The saturation field of the spin-1 XXZ J₁–J₂ chain with single-ion anisotropy and biquadratic exchange

Each site n ∈ ℤ has a spin Sₙ of length 1 (ħ = 1), and

H = H₀ − h Sᶻ_total, with H₀ = Σₙ [SˣₙSˣₙ₊₁ + SʸₙSʸₙ₊₁ + 0.5 [SᶻₙSᶻₙ₊₁ + (Sᶻₙ)²] − 0.25 (SˣₙSˣₙ₊₂ + SʸₙSʸₙ₊₂) − 0.125 SᶻₙSᶻₙ₊₂ − (Sₙ·Sₙ₊₁)²].

Bracket h_sat, the least h at which the polarized state is a ground state.

Bounds and percentage ranges are rounded outwards (lower ends down, upper ends up). Excesses come from the printed numbers.

The polarized state has ⟨H₀⟩ = 2 × 0.5 × 1 − 0.125 × 1 − 1 = −0.125 per site. A magnon (one spin lowered by a step) of momentum k costs h + T(k), with T(k) = −1.25 + 2 cos k − 0.5 cos 2k.

With u = cos k, h + T = h − u² + 2u − 0.75. This is h + 0.25 at k = 0 and h − 3.75 at k = π. Over all k, the largest root in h occurs at k = π. Below it a magnon lowers the energy, so h_sat ≥ h₁ = 3.75, where h + T = −(u − 3)(u + 1).

N magnons that change H₀ by E prove h_sat ≥ −E/N. A site named twice is lowered twice. On Bloch sums of the magnon pairs S₁S₁, S₁S₂, S₁S₃ and S₁S₄ with momentum 0, H₀ changes by [[−5.5, 4, −0.5, 0], [4, −3.5, 2, −0.5], [−0.5, 2, −2.625, 2], [0, −0.5, 2, −2.5]], with lowest level at most −9.1556, so h_sat ≥ 4.5778, above h₁. Each row below limits the span from the first magnon to the last, in sites, which cramps the larger N.

N | greatest span | states | momentum | mean span | h_sat ≥ | above h₁?
2 | 48 | 49 | 0 | 0.7 | 4.5972 | yes
3 | 24 | 324 | π | 4.6 | 4.3663 | yes
4 | 12 | 430 | 0 | 6.7 | 4.5541 | yes
5 | 8 | 378 | π | 5.9 | 4.3358 | yes
6 | 6 | 216 | 0 | 5.2 | 3.9635 | yes

The two magnons favour S₁S₁ (50%), S₁S₂ (38%) and S₁S₃ (8.8%), with the rest spread over other configurations.

From above, H is the sum of the translates of

K = (1/2) (Sˣ₁Sˣ₂ + Sʸ₁Sʸ₂ + Sˣ₂Sˣ₃ + Sʸ₂Sʸ₃) + (1/4) (Sᶻ₁Sᶻ₂ + Sᶻ₂Sᶻ₃) − (1/4) (Sˣ₁Sˣ₃ + Sʸ₁Sʸ₃) − (1/8) Sᶻ₁Sᶻ₃ + (1/6) [(Sᶻ₁)² + (Sᶻ₂)² + (Sᶻ₃)²] − (1/2) [(S₁·S₂)² + (S₂·S₃)²] − h[(1/3) (Sᶻ₁ + Sᶻ₂ + Sᶻ₃)],

whose polarized state lies below all its states with 1, 2, 3 and 4 magnons beyond h ≈ 3.942, 5.6474, 4.115 and 2.824 respectively (no larger number needs more than the highest of these), so h_sat ≤ 5.648. Longer runs of sites, and added terms that cancel between translates, give these upper bounds:

cluster | equal shares | best terms added | excess over 4.5972 | time
S₁S₂S₃ | 5.648 | 5.032 | 9.5% | 0.07 s
S₁…S₄ | 5.491 | 4.830 | 5.1% | 0.1 s
S₁…S₅ | 5.355 | 4.725 | 2.8% | 0.3 s

So 4.5972 ≤ h_sat ≤ 4.725, which exceeds h₁ by 22.5 to 26.0%. The lower bound comes from the row with N = 2 and greatest span 48, and the upper from the row S₁…S₅, by separate certificates that are not printed.

With coupling g on (Sₙ·Sₙ₊₁)², and 2, 3 and 4 magnons kept within spans of only 32, 16 and 10 sites, which can understate or hide their binding:

g | h₁ | reached at | from 2 to 4 magnons | best upper bound on S₁…S₅
−0.25 | 3.75 | k = π | not needed | 3.7501
−0.5 | 3.75 | k = π | 3.7920 (N = 2) | 3.8794
−1.5 | 3.75 | k = π | 5.6969 (N = 2) | 5.7818
−2 | 3.75 | k = π | 6.8721 (N = 2) | 6.9307
−3 | 3.75 | k = π | 9.2977 (N = 2) | 9.3315